BH₃⁷⁺ as a rectangle: a lower bound from the local energy of a combination of Slater functions

An electron moves around these fixed nuclei, with positions (x, y, z) in bohr:
  1: charge 5 at (0.013, 0.009, 0)
  2: charge 1 at (0.013, −0.591, 0)
  3: charge 1 at (−0.827, 0.009, 0)
  4: charge 1 at (−0.827, −0.591, 0)
E is the ground-state energy. In atomic units, without the constant repulsion between the nuclei, H = −∇²/2 + V, where V is the sum over the nuclei of −(charge)/(distance from the nucleus). Write Δ for ∇².
A variational calculation with many Gaussians gives E ≈ −16.364 (computed). The task is to prove a lower bound without a basis set.

Terms that are alike share a coefficient, and are written as sums:
  Σ is over all the nuclei
  Σ_A is over nucleus 1
  Σ_B is over nucleus 2
  Σ_K is over the pair (1, 2), 0.60 apart
  Σ_L is over the pair (3, 4), 0.60 apart
  Σ_M is over the pair (1, 3), 0.84 apart
  Σ_N is over the pair (2, 4), 0.84 apart
  Σ_O is over the pair (1, 4), 1.0 apart
  Σ_P is over the pair (2, 3), 1.0 apart
Inside a sum, a is the electron's distance from the first nucleus and b from the second. So |∇a| = 1 and Δa = 2/a, and c = ∇a·∇b is the cosine of the angle between the directions to the two nuclei. Also r² = x² + y² + z².

For a positive function P, which may have cusps but no kink across a surface, the local energy of φ = P is
  W = Hφ/φ = V − ΔP/(2P).
For any state ψ, integration by parts gives ⟨ψ|H − W|ψ⟩ = ∫|∇ψ − ψ∇φ/φ|²/2 ≥ 0, so E ≥ inf W (Barta's inequality). If P is a linear combination of fixed functions, W ≥ a given bound is one linear constraint on the coefficients for each point, so the best bound comes from linear programs, and needs no integrals. Only a few constraints are active. Adding a multiple of f to P changes W at the rate ((V − W)f − Δf/2)/P. The sum of these rates, weighted by the active constraints' Lagrange multipliers, is the rate at which the best bound starts to change, so it gives the coefficient's sign. The exception is an f that outgrows P far away, as a negative coefficient would then make P negative. Limits are for ε → 0⁺. Where W diverges, the constraint is that its leading coefficient is not negative, and the rates are those of that coefficient. The rates use the printed coefficients. Multipliers and optimized values are only computed. The multipliers add up to 1, apart from those where W diverges, and negligible ones are left out. “Proved” means that P > 0 and W ≥ the bound were verified for all configurations by interval arithmetic on boxes, with 1/r as a coordinate far away, and with each pole bounded through its coefficient. Proved bounds are rounded down, and the gaps and their percentages come from the bounds and E as printed.

Far away, W tends to −k²/2 if P falls off as exp(−kr), so the bound can only approach E if k ≤ √(−2E) ≈ 5.72. Start with equal orbitals on all the nuclei, P = Σ(exp(−5.2a)). At a nucleus, W has a pole with coefficient 5.2/P minus the charge. For one nucleus of each kind:
  nucleus 1: P ≈ 1.061, coefficient −0.099
  nucleus 2: P ≈ 1.061, coefficient 3.901
  nucleus 3: P ≈ 1.061, coefficient 3.901
  nucleus 4: P ≈ 1.061, coefficient 3.901
A negative pole leaves W unbounded below, so this gives no bound.

Each new term comes from a scan of simple ones, with exponents and constants sized from the variational calculation. Every candidate in turn is added, with all the coefficients roughly optimized, and is set aside if that fails or makes them very large. One of the rest is picked by how close its bound comes to the computed E, with a penalty for a long formula. The other candidates shown are sampled afterwards, favouring those that gain, but leaving out any that beat it or nearly tie. Pairs of the candidates shown are tried too, though some may be skipped. A pair is kept only if it looks clearly better than those tried that include the term picked and have no tiny coefficient. The search also tries dropping a term that it added earlier. These tries are reported only when they are adopted.

Round 1. About 200 candidates are tried for a term βf, including these:
  f = Σ_O(exp(−5.2a)/(0.3 + b)), Δf = Σ_O((−10.4/(a(0.3 + b)) + 27.04/(0.3 + b) − 2/(b(0.3 + b)²) + 10.4c/(0.3 + b)² + 2/(0.3 + b)³) exp(−5.2a)).
  f = Σ_L((a + b)² exp(−2.6a − 2.6b)), Δf = Σ_L((4(a + b)/a − 5.2(a + b)²/a + 4(a + b)/b − 5.2(a + b)²/b + 4(1 + c) − 20.8(1 + c)(a + b) + 13.52(1 + c)(a + b)²) exp(−2.6a − 2.6b)). It outgrows P far away, so β ≥ 0.
  f = Σ_A(exp(−5.2a)), Δf = Σ_A((27.04 − 10.4/a) exp(−5.2a)).
  f = Σ_P(exp(−1.04a − 4.16b)), Δf = Σ_P((−2.08/a − 8.32/b + 1.0816(17 + 8c)) exp(−1.04a − 4.16b)).
With all the coefficients optimized again:
  f | best β | bound
  Σ_O(exp(−5.2a)/(0.3 + b)) | 4.2 | −18.6
  Σ_L((a + b)² exp(−2.6a − 2.6b)) | no bound
  Σ_A(exp(−5.2a)) | 13 | −18.9
  Σ_P(exp(−1.04a − 4.16b)) | −1.3 | −26.2
Keep Σ_O(exp(−5.2a)/(0.3 + b)), so that P = Σ(exp(−5.2a)) + β Σ_O(exp(−5.2a)/(0.3 + b)).
With β = 4, E ≥ −18.6 is proved, which leaves a gap of 2.2 to the computed E.
At the optimum, the active constraints are:
  (1) (0.24, −0.18, 0), 0.30 from nucleus 1: multiplier 0.66
  (2) (0.17, 0.05, 0), 0.16 from nucleus 1: multiplier 0.34

Round 2. About 200 candidates are tried for a term γf, including these:
  f = Σ_P(b exp(−5.2a)), Δf = Σ_P((2/b − 10.4b/a + 27.04b − 10.4c) exp(−5.2a)). It outgrows P far away, so γ ≥ 0.
  f = Σ_O((b − a) exp(−5.2b)), Δf = Σ_O((−2/a + 2/b − 10.4(b − a)/b + 10.4(c − 1) + 27.04(b − a)) exp(−5.2b)).
  f = Σ_M((a + b)² exp(−2.6a − 2.6b)), Δf = Σ_M((4(a + b)/a − 5.2(a + b)²/a + 4(a + b)/b − 5.2(a + b)²/b + 4(1 + c) − 20.8(1 + c)(a + b) + 13.52(1 + c)(a + b)²) exp(−2.6a − 2.6b)). It outgrows P far away, so γ ≥ 0.
  f = Σ_M(b exp(−5.2a)), Δf = Σ_M((2/b − 10.4b/a + 27.04b − 10.4c) exp(−5.2a)). It outgrows P far away, so γ ≥ 0.
  f = Σ_O(a exp(−5.2b)), Δf = Σ_O((2/a − 10.4a/b + 27.04a − 10.4c) exp(−5.2b)). It outgrows P far away, so γ ≥ 0.
  f = z² exp(−5.2√(0.05 + r²))/(0.05 + r²), Δf = (2/(0.05 + r²) − 36.4z²/((0.05 + r²)√(0.05 + r²)) − 14z²/(0.05 + r²)² + 27.04r²z²/(0.05 + r²)² + 26r²z²/((0.05 + r²)²√(0.05 + r²)) + 8r²z²/(0.05 + r²)³) exp(−5.2√(0.05 + r²)).
With all the coefficients optimized again:
  f | rates at (1), (2) | weighted sum | best γ | bound
  Σ_P(b exp(−5.2a)) | −0.42, −0.41 | −0.42 | no gain (meaning under about 1% of what is left to gain)
  Σ_O((b − a) exp(−5.2b)) | −0.013, −0.026 | −0.017 | −1.8 | −18.53
  Σ_M((a + b)² exp(−2.6a − 2.6b)) | 0.126, −0.321 | −0.026 | no gain
  Σ_M(b exp(−5.2a)) | 1.3, 1.8 | 1.5 | 0.97 | −17.97
  Σ_O(a exp(−5.2b)) | −0.012, −0.0068 | −0.010 | no gain
  z² exp(−5.2√(0.05 + r²))/(0.05 + r²) | −1.1, −1.7 | −1.3 | −0.15 | −18.40
Keep Σ_M(b exp(−5.2a)), so that P = Σ(exp(−5.2a)) + β Σ_O(exp(−5.2a)/(0.3 + b)) + γ Σ_M(b exp(−5.2a)).
With γ = 1 and β = 8, E ≥ −17.99 is proved, which leaves a gap of 1.6.
At the optimum, the active constraints are:
  (1) (−0.38, 0.31, 0), 0.50 from nucleus 1: multiplier 0.52
  (2) (0.2, −0.28, 0), 0.34 from nucleus 1: multiplier 0.48

Round 3. About 200 candidates are tried for a term δf, including these:
  f = Σ_O(ab exp(−2.6a − 2.6b)), Δf = Σ_O((2a/b + 2b/a − 5.2a(2 + c) − 5.2b(2 + c) + 2c + 13.52ab(1 + c)) exp(−2.6a − 2.6b)). It outgrows P far away, so δ ≥ 0.
  f = Σ_M((a + b) exp(−2.6a − 2.6b)), Δf = Σ_M((2/a − 5.2(a + b)/a + 2/b − 5.2(a + b)/b − 10.4(1 + c) + 13.52(1 + c)(a + b)) exp(−2.6a − 2.6b)).
  f = Σ_M(exp(−4.16a − 1.04b)), Δf = Σ_M((−8.32/a − 2.08/b + 1.0816(17 + 8c)) exp(−4.16a − 1.04b)).
  f = Σ_N((a + b)² exp(−2.6a − 2.6b)), Δf = Σ_N((4(a + b)/a − 5.2(a + b)²/a + 4(a + b)/b − 5.2(a + b)²/b + 4(1 + c) − 20.8(1 + c)(a + b) + 13.52(1 + c)(a + b)²) exp(−2.6a − 2.6b)). It outgrows P far away, so δ ≥ 0.
With all the coefficients optimized again:
  f | rates at (1), (2) | weighted sum | best δ | bound
  Σ_O(ab exp(−2.6a − 2.6b)) | 0.12, 0.018 | 0.071 | 8.4 | −17.75
  Σ_M((a + b) exp(−2.6a − 2.6b)) | 0.98, 0.017 | 0.52 | 1.4 | −17.69
  Σ_M(exp(−4.16a − 1.04b)) | 0.72, −0.031 | 0.36 | 2.5 | −17.60
  Σ_N((a + b)² exp(−2.6a − 2.6b)) | 0.13, 0.080 | 0.11 | 1.7 | −17.89
Keep Σ_M(exp(−4.16a − 1.04b)), so that P = Σ(exp(−5.2a)) + β Σ_O(exp(−5.2a)/(0.3 + b)) + γ Σ_M(b exp(−5.2a)) + δ Σ_M(exp(−4.16a − 1.04b)).
With δ = 2, γ = 3 and β = 7, E ≥ −17.63 is proved, which leaves a gap of 1.3.
At the optimum, the active constraints are:
  (1) (0.06, −0.31, 0), 0.28 from nucleus 2: multiplier 0.94
  (2) (−0.32, 0.17, 0), 0.37 from nucleus 1: multiplier 0.06

Round 4. So far k = 5.2. Try other values in P = Σ(exp(−ka)) + β Σ_O(exp(−ka)/(0.3 + b)) + γ Σ_M(b exp(−ka)) + δ Σ_M(exp(−0.8ka − 0.2kb)), optimizing the coefficients for each:
  k = 4.1: −104.68
  k = 4.5: −28.94
  k = 4.9: −18.91
  k = 5.2: −17.60
  k = 5.3: −17.79
  k = 5.7: −18.61
So k stays at 5.2.

Round 5. About 200 candidates are tried for a term ηf, including these:
  f = Σ_K(exp(−1.04a − 4.16b)), Δf = Σ_K((−2.08/a − 8.32/b + 1.0816(17 + 8c)) exp(−1.04a − 4.16b)).
  f = Σ_M((a − b) exp(−5.2a)), Δf = Σ_M((2/a − 10.4(a − b)/a − 2/b + 10.4(c − 1) + 27.04(a − b)) exp(−5.2a)).
  f = y² exp(−5.2√(0.05 + r²))/(0.05 + r²), Δf = (2/(0.05 + r²) − 36.4y²/((0.05 + r²)√(0.05 + r²)) − 14y²/(0.05 + r²)² + 27.04r²y²/(0.05 + r²)² + 26r²y²/((0.05 + r²)²√(0.05 + r²)) + 8r²y²/(0.05 + r²)³) exp(−5.2√(0.05 + r²)).
  f = Σ_B(a² exp(−10a)), Δf = Σ_B((6 − 60a + 100a²) exp(−10a)).
  f = Σ_L((a − b)² exp(−2.6a − 2.6b)), Δf = Σ_L((4(a − b)/a − 5.2(a − b)²/a − 4(a − b)/b − 5.2(a − b)²/b + 4(1 − c) + 13.52(1 + c)(a − b)²) exp(−2.6a − 2.6b)).
  f = Σ_O(exp(−2.6a − 2.6b)/(a + b)), Δf = Σ_O((−5.2/(a(a + b)) − 5.2/(b(a + b)) + 13.52(1 + c)/(a + b) − 2/(a(a + b)²) − 2/(b(a + b)²) + 10.4(1 + c)/(a + b)² + 4(1 + c)/(a + b)³) exp(−2.6a − 2.6b)).
  f = Σ_N(exp(−4.16a − 1.04b)), Δf = Σ_N((−8.32/a − 2.08/b + 1.0816(17 + 8c)) exp(−4.16a − 1.04b)).
With all the coefficients optimized again:
  f | rates at (1), (2) | weighted sum | best η | bound
  Σ_K(exp(−1.04a − 4.16b)) | 0.91, −0.066 | 0.85 | 0.91 | −17.39
  Σ_M((a − b) exp(−5.2a)) | 0.11, 0.76 | 0.15 | 0.61 | −17.53
  y² exp(−5.2√(0.05 + r²))/(0.05 + r²) | 1.2, −0.014 | 1.1 | 0.97 | −17.24
  Σ_B(a² exp(−10a)) | 0.031, −0.0020 | 0.029 | 24 | −17.35
  Σ_L((a − b)² exp(−2.6a − 2.6b)) | −0.0014, −0.0073 | −0.0018 | −8.7 | −17.59
  Σ_O(exp(−2.6a − 2.6b)/(a + b)) | 0.0057, 0.041 | 0.0078 | no gain
  Σ_N(exp(−4.16a − 1.04b)) | 0.053, −0.043 | 0.047 | 11 | −17.53
Keep y² exp(−5.2√(0.05 + r²))/(0.05 + r²), so that P = Σ(exp(−5.2a)) + β Σ_O(exp(−5.2a)/(0.3 + b)) + γ Σ_M(b exp(−5.2a)) + δ Σ_M(exp(−4.16a − 1.04b)) + ηy² exp(−5.2√(0.05 + r²))/(0.05 + r²).
With η = 1, δ = 4, γ = 5 and β = 12.8, E ≥ −17.26 is proved, which leaves a gap of 0.90.

In all, P = Σ(exp(−5.2a)) + 12.8 Σ_O(exp(−5.2a)/(0.3 + b)) + 5 Σ_M(b exp(−5.2a)) + 4 Σ_M(exp(−4.16a − 1.04b)) + y² exp(−5.2√(0.05 + r²))/(0.05 + r²)
gives E ≥ −17.26. The gap is 5.5% of the binding energy, −E.